How much charge puts PH¹⁵⁺'s 2pπ level at −32?

An electron in ℝ³ has H = −½Δ − λ(15/r_A + 1/r_B) in atomic units, with A and B fixed 0.25 apart. 2pπ is the lowest level with axial angular momentum 1. We enclose the coupling λ at which its energy is −32.

Bounds are rounded outwards (lower ones down, upper ones up), and the denominator ⟨P·WP⟩ is rounded down. Gaps come from the printed bounds.

Put ξ = (r_A+r_B)/0.25, η = (r_B−r_A)/0.25 and ψ = (x+iy)e^(−ξ)P(ξ,η), with AB along z. Times 2r_Ar_B, the equation becomes LP = λWP, with W = 4ξ + 3.5η ≥ 0.5 and
LP = −(ξ²−1)(P_ξξ − 2P_ξ) − 4ξ(P_ξ − P) − (1−η²)(P_ηη − P) + 4ηP_η.
L is symmetric for the weight [(ξ²−1)(1−η²)]e^(−2ξ), under which ξ and η are independent, with ⟨ξ⟩ = 13/6, ⟨ξ²⟩ = 16/3, ⟨η²⟩ = 1/5, ⟨η⁴⟩ = 3/35, ⟨η⁶⟩ = 1/21, ⟨η⁸⟩ = 1/33 and ⟨η¹⁰⟩ = 3/143.

λ is the lowest eigenvalue of this problem, and Temple's bound needs a floor ρ under the second. The values of 1/λ are the eigenvalues of the attraction relative to −½Δ + 32. For one charge Z they are (1/8)Z times 1/2 (once), 1/3, 1/4, …, from hydrogen's levels at m = 1. By Weyl's inequality, the sum's second is at most A's second plus B's first. So 1/λ₂ ≤ (15/8)(1/3) + (1/8)(1/2), and ρ = 16/11 will do. Adding the two top ones already gives λ ≥ 1.

L acts as
L(1) = 1 + 4ξ − η²,
L(η) = 5η + 4ξη − η³,
L(η²) = −2 + 11η² + 4ξη² − η⁴,
L(η³) = −6η + 19η³ + 4ξη³ − η⁵,
so P = 15 + 14η + 7η² + 2η³ has LP = 1 + 60ξ + 58η + 56ξη + 62η² + 28ξη² + 24η³ + 8ξη³ − 7η⁴ − 2η⁵ and WP = 60ξ + 52.5η + 56ξη + 49η² + 28ξη² + 24.5η³ + 8ξη³ + 7η⁴.
Then ⟨P·LP⟩/⟨P·WP⟩ ≈ 3163.625/3108.850, the mean, is between 1.01761 and 1.01762, so λ ≤ 1.01762. The residual f = LP − 1.02WP is
1 − 1.2ξ + 4.45η − 1.12ξη + 12.02η² − 0.56ξη² − 0.99η³ − 0.16ξη³ − 14.14η⁴ − 2η⁵.
Averaged over η, f² is about 8.248 − 7.562ξ + 2.018ξ², and its exact coefficients give ⟨f²⟩ ≤ 2.63. The variance is at most ⟨f²/W⟩/⟨P·WP⟩, and W ≥ 0.5 puts that under 2.63/(0.5×3108.850) ≤ 0.00170. Temple's bound, mean − variance/(ρ − mean), is λ ≥ 1.01761 − 0.00170/(16/11 − 1.01762) ≥ 1.0137.

Goerisch's device recovers what W ≥ 0.5 wastes: for any polynomial w, ⟨f²/W⟩ ≤ 2⟨fw⟩ − ⟨Ww²⟩ + ⟨(f−Ww)²⟩/0.5. From 5.26 at w = 0, the best w of degrees (0,1) in ξ and η gives 3.28 (λ ≥ 1.01519), (1,2) gives 1.75 (λ ≥ 1.01632), (1,4) gives 0.541 (λ ≥ 1.01721), (2,6) gives 0.308 (λ ≥ 1.01738) and (4,8) gives 0.257 (λ ≥ 1.01742).

At w = 0, dropping any term but the 15 from 15 + 14η + 7η² + 2η³ leaves only λ ≤ 1.09 without 14η, [0.56, 1.03] without 7η² and [0.986, 1.018] without 2η³.

Lehmann's method maximizes Temple's bound over all P of given degrees in ξ and η, still with ρ = 16/11. The small w has the same degrees as P, and the large w, which the gap refers to, one more in ξ and two more in η. Each row raises whichever degree turns out to help more.
degrees | λ ≥ (small w) | λ ≥ (large w) | λ ≤ | gap/λ | time
(0,0) | none | 0.874 | 1.093 | 22% | 2 ms
(0,1) | 0.876 | 1.003 | 1.025 | 2.2% | 3 ms
(0,2) | 1.0042 | 1.0158 | 1.0179 | 0.21% | 4 ms
(0,3) | 1.01573 | 1.01725 | 1.01758 | 0.032% | 6 ms
(1,3) | 1.017153 | 1.017435 | 1.017529 | 0.0092% | 20 ms
(1,4) | 1.017353 | 1.017479 | 1.017523 | 0.0043% | 20 ms
(2,4) | 1.0174832 | 1.0175098 | 1.0175196 | 0.00096% | 50 ms
(3,4) | 1.0175070 | 1.0175161 | 1.0175193 | 0.00031% | 0.1 s
(4,4) | 1.0175120 | 1.0175176 | 1.0175192 | 0.00016% | 0.1 s

By scaling, charges 15 and 1 at the distance 0.25λ have the energy (−32)/λ². By the virial theorem, distance times energy falls as they part, so PH¹⁵⁺ at 0.25 has 2pπ above (−32)/1.017517 ≥ −31.45.